Cutting a C₂₄H₁₈ hydrocarbon with four hexagons into fragments: lower bounds in the extended Hubbard model

The molecule is C₂₄H₁₈, with the SMILES C=CC(=Cc1cccc2cc3ccccc3cc12)c1ccccc1. Its 24 carbons, numbered in that order, have one π orbital each, and the 27 bonds are 1–2–…–18, 19–20–21–22–23–24, 3–19, 5–18, 9–18, 11–16 and 19–24. The Hamiltonian is H = −Σ tᵢⱼhᵢⱼ + U Σ nᵢ↑nᵢ↓ + V Σ (nᵢ − 1)(nⱼ − 1), where hᵢⱼ = Σσ (c†ᵢσ cⱼσ + h.c.) hops along a bond. The hopping tᵢⱼ is 1.1 on 1–2 and 3–4, 0.9 on 2–3, 3–19 and 4–5, and 1 on the other bonds, with U = 12 and V = 1 on the bonds.

We bound E₀, the lowest energy of this finite lattice model with 24 π electrons, using interacting pieces of at most six atoms.

Bounds are rounded outwards (lower ones down, upper ones up, after a tiny safety margin that can shift even round values). Gaps and percentages come from the printed numbers.

From above, the best determinant found, which breaks spin symmetry with |n↑ − n↓| up to 0.98, gives −4.824 and a matrix-product state of bond dimension 300 gives E₀ ≤ −6.425, with a hopping energy of −12.5. For a lower bound, put xᵢ = nᵢ − 1 and qᵢ = xᵢ²/2. Since Σxᵢ = 0, the on-site terms equal 12Σqᵢ. If H is cut into pieces, E₀ is at least the sum of their lowest eigenvalues, each taken over all electron numbers N and spins S (Anderson's bound).

Start with the bonds. Each term is shared equally among those of the 27 pieces that contain it. Like pieces share a row.

piece | how many | N, S | energy ≥
−1.1h₁₂ + 12q₁ + 6q₂ + x₁x₂ | 1 | 2, 0 | −0.5651
−0.9h₂₃ + 6q₂ + 4q₃ + x₂x₃ | 2 | 2, 0 | −0.6908
−1.1h₃₄ + 4q₃ + 6q₄ + x₃x₄ | 1 | 2, 0 | −0.9733
−0.9h₃,₁₉ + 4(q₃ + q₁₉) + x₃x₁₉ | 1 | 2, 0 | −0.8431
−h₅₆ + 4q₅ + 6q₆ + x₅x₆ | 10 | 2, 0 | −0.8285
−h₅,₁₈ + 4(q₅ + q₁₈) + x₅x₁₈ | 3 | 2, 0 | −1.0001
−h₆₇ + 6(q₆ + q₇) + x₆x₇ | 9 | 2, 0 | −0.7016

So E₀ ≥ −0.5651 − 2×0.6908 − 0.9733 − 0.8431 − 10×0.8285 − 3×1.0001 − 9×0.7016 = −21.3628. The pieces' ground states disagree: ⟨q₅⟩ is 0.064 in {4, 5} but 0.100 in {5, 18} (the symmetry-averaged trial state has 0.025). Moving a little of a term to the piece where it contributes the higher energy raises the sum.

The next table tunes the shares, then adds a free-electron piece that spans the whole graph (its minimum is −Σ|one-electron levels|), and then lets overlapping pieces trade terms Sᵢ·Sⱼ, xᵢxⱼ and longer hops that cancel in the sum. A piece that lies inside a larger one is dropped. A linking piece is a bond that those rings miss, with its neighbours if that makes at most six.

pieces | how many | atoms in each | equal | tuned | free piece | trades | gap/hopping energy | seconds
bonds | 27 | 2 | −21.37 | −20.99 | −20.09 | −20.09 | 109% | 1.8
stars (an atom and its neighbours) | 23 | 3–4 | −11.21 | −7.93 | −7.93 | −7.88 | 12% | 6.2
connected triples | 37 | 3 | −12.47 | −9.41 | −9.41 | −9.39 | 24% | 11
hexagons with linking pieces | 8 | 5–6 | −8.77 | −7.69 | −7.69 | −7.64 | 9.7% | 29
connected sets of four | 58 | 4 | −11.76 | −7.59 | −7.59 | −7.34 | 7.3% | 98
bonds with all their neighbours | 26 | 4–6 | −10.43 | −7.21 | −7.21 | −7.04 | 4.9% | 41

For the bonds with all their neighbours, the three steps remove 80%, 0% and 4% of the equal shares' gap. The connected sets of four end above the hexagons with linking pieces, although the latter have up to six atoms.

Here is a whole certificate on the hexagons with linking pieces, with the shares from the column “tuned” rounded. A piece's slack is its mean in the trial state less its bound.

piece | copies | N, S | energy ≥ | slack
−1.1h₁₂ − 0.8h₂₃ − 0.2h₃₄ − 0.1h₃,₁₉ + 12(q₁ + q₂) + 3.7q₃ + 0.4q₄ + x₁x₂ − 0.9x₂x₃ + 0.6x₃x₄ + 0.4x₃x₁₉ | 1 | 4, 0 or 6, 0 | −0.653 | 0.031
−0.1h₃₄ + 1.3q₃ + 1.2q₄ + 0.3x₂x₃ + 0.1(x₃x₄ + x₃x₁₉ + x₄x₅) | 1 | 4, 0 or 6, 0 | −0.041 | 0.026
−0.1h₂₃ − 0.4h₃₄ − 0.8h₃,₁₉ − 0.3(h₁₉,₂₀ + h₁₉,₂₄) + 7.2q₃ + 0.8q₄ + 12.3q₁₉ + 0.5(q₂₀ + q₂₄) + 1.6x₂x₃ − 0.5x₃x₄ + 0.5x₃x₁₉ + 2.8(x₁₉x₂₀ + x₁₉x₂₄) | 1 | 5, 1/2 or 7, 1/2 | −0.461 | 0.101
−0.4(h₃₄ + h₅₆) − 0.9h₄₅ − 0.6h₅,₁₈ − 0.2q₃ + 9.6q₄ + 12.3q₅ + 0.5q₆ + 1.4q₁₈ + 0.8x₃x₄ + 0.9x₄x₅ + 2.1x₅x₆ + 2.2x₅x₁₈ | 1 | 4, 1 or 6, 1 | −0.666 | 0.151
−0.6(h₅₆ + h₉,₁₈) − 0.4h₅,₁₈ − (h₆₇ + h₇₈ + h₈₉) − 0.3q₅ + 11.5q₆ + 12(q₇ + q₈) + 6.7q₉ + 5.1q₁₈ − 1.1x₅x₆ − 1.2x₅x₁₈ + x₆x₇ + x₇x₈ + x₈x₉ − 0.6x₉x₁₈ | 1 | 5, 1/2 or 7, 1/2 | −1.296 | 0.259
−(h₉,₁₀ + h₁₀,₁₁ + h₁₆,₁₇ + h₁₇,₁₈) − 0.4h₉,₁₈ − 0.2h₁₁,₁₆ + 5.3q₉ + 12(q₁₀ + q₁₇) + 5.6(q₁₁ + q₁₆) + 5.5q₁₈ + x₉x₁₀ + x₁₀x₁₁ + x₁₆x₁₇ + x₁₇x₁₈ + 1.6x₉x₁₈ + 2.7x₁₁x₁₆ | 1 | 6, 0 | −1.603 | 0.472
−(h₁₁,₁₂ + h₁₂,₁₃ + h₁₃,₁₄ + h₁₄,₁₅ + h₁₅,₁₆) − 0.8h₁₁,₁₆ + 6.4(q₁₁ + q₁₆) + 12(q₁₂ + q₁₃ + q₁₄ + q₁₅) + x₁₁x₁₂ + x₁₂x₁₃ + x₁₃x₁₄ + x₁₄x₁₅ + x₁₅x₁₆ − 1.7x₁₁x₁₆ | 1 | 6, 0 | −1.664 | 0.302
−0.7(h₁₉,₂₀ + h₁₉,₂₄) − (h₂₀,₂₁ + h₂₁,₂₂ + h₂₂,₂₃ + h₂₃,₂₄) − 0.3q₁₉ + 11.5(q₂₀ + q₂₄) + 12(q₂₁ + q₂₂ + q₂₃) − 1.8(x₁₉x₂₀ + x₁₉x₂₄) + x₂₀x₂₁ + x₂₁x₂₂ + x₂₂x₂₃ + x₂₃x₂₄ | 1 | 6, 0 | −1.400 | 0.017

So E₀ ≥ −0.653 − 0.041 − 0.461 − 0.666 − 1.296 − 1.603 − 1.664 − 1.400 = −7.784. The slacks add up to 1.359, which is this certificate's gap, and 35% of that lies in the piece on {9, 10, 11, 16, 17, 18}. The best entry in the table of all the cuts gives −7.04 ≤ E₀ ≤ −6.425.